Bound states of a waveguide link with two leads

· · A · ·
· · B · ·
C · D · ·
E F G H I
↓ · J · ↓

The lettered columns are 3, 4, 3, 3 and 3 wide, and the rows, from the top, 5, 5, 3, 4 and 3 high. Each arrow continues its row or column to infinity. With hard walls, bound the eigenvalues λₙ of −∇² below the continuum.

Bounds are rounded outwards (lower ones down, upper ones up). Gaps and binding energies come from the printed numbers.

The leads are 3 wide, so the continuum's edge is π²/9 = 1.096623. Hersch's method gives each shared border its own number p, and adds p∫ψ² over that border to the energy on one side and −p∫ψ² on the other, which changes nothing in total. Each piece then separates into intervals with these Robin coefficients at their ends (∞ at walls), and λ₁ is at least the lowest piece's level. The table gives each interval's two coefficients and its ground state, with rounded constants and coordinates measured within the piece, and adds up the exact levels, each rounded down.

piece | x ends: ground state | y ends: ground state | level ≥
A | (∞, ∞): sin(πx/3) | (−0.79, ∞): sinh(0.789(5−y)) | 1.096 − 0.624 = 0.472
B | (∞, ∞): sin(πx/3) | (−0.79, 0.79): exp(−0.79y) | 1.096 − 0.625 = 0.471
C | (∞, ∞): sin(πx/3) | (−0.81, ∞): sinh(0.796(3−y)) | 1.096 − 0.635 = 0.461
D | (∞, ∞): sin(πx/3) | (−0.79, 0.79): exp(−0.79y) | 1.096 − 0.625 = 0.471
E | (∞, −0.09): sin(0.459x) | (0.8, 0.81): sin(0.505(4−y) + 0.56) | 0.210 + 0.255 = 0.465
F | (0.09, −0.37): cosh(0.391x + 0.23) | (∞, ∞): sin(πy/4) | −0.153 + 0.616 = 0.463
G | (0.37, 0.37): cos(0.455x − 0.68) | (0.81, 0.79): sin(0.504y + 0.56) | 0.207 + 0.254 = 0.461
H | (−0.37, 0.25): cosh(0.386(3−x) + 0.77) | (∞, ∞): sin(πy/4) | −0.149 + 0.616 = 0.467
I | (−0.25, ∞): sin(0.282(3−x)) | (0.8, ∞): sin(0.620(4−y)) | 0.079 + 0.384 = 0.463
J | (∞, ∞): sin(πx/3) | (∞, −0.81): sinh(0.796y) | 1.096 − 0.635 = 0.461

The leads at E and I, with p = −0.8, have π²/9 − 0.8² ≥ 0.456. So λ₁ ≥ 0.456.

Cutting off a lead 1.5 widths down with a Robin wall of coefficient κ leaves a tail that costs at least its threshold minus κ². So λₙ is at least the smaller of that and the cut region's n-th level, which finite elements bound by Lehmann–Goerisch. The same functions, with tails that decay at the rate κ, give upper bounds. Binding is the edge minus the upper bound.

n | κ | lower | upper | binding/edge | gap/binding
1 | 0.7676 | 0.507148 | 0.507157 | 53.8% | 0.0015%
2 | 0.6507 | 0.672981 | 0.672995 | 38.6% | 0.0033%
3 | 0.5618 | 0.780841 | 0.780848 | 28.8% | 0.0022%
4 | 0.2239 | 1.04645 | 1.04648 | 4.57% | 0.060%

Neumann cuts at the arrows' tails leave level 5 at or above 1.138, so exactly four levels lie below the edge. The maps give the trial probabilities in percent (uncertified), with the sign of ψ, or ± where both signs matter.

n = 1, with under 1% in the leads:
 ·  · <1  ·  ·
 ·  · <1  ·  ·
<1  ·  3  ·  ·
 2 19 56 16  2
 ·  ·  2  ·  ·

n = 2, with 3% in the leads:
  ·   ·  <1   ·   ·
  ·   ·  <1   ·   ·
 +2   ·  <1   ·   ·
+40 +35  −4 −11  −5
  ·   ·  <1   ·   ·

n = 3, with 5% in the leads:
  ·   ·  <1   ·   ·
  ·   ·  <1   ·   ·
 +1   ·  −1   ·   ·
+10  ±6 −11 +26 +39
  ·   ·  −1   ·   ·

n = 4, with 15% in the leads:
  ·   ·  <1   ·   ·
  ·   ·  <1   ·   ·
 −2   ·  −1   ·   ·
−15 +34 ±11 −10 +12
  ·   ·  <1   ·   ·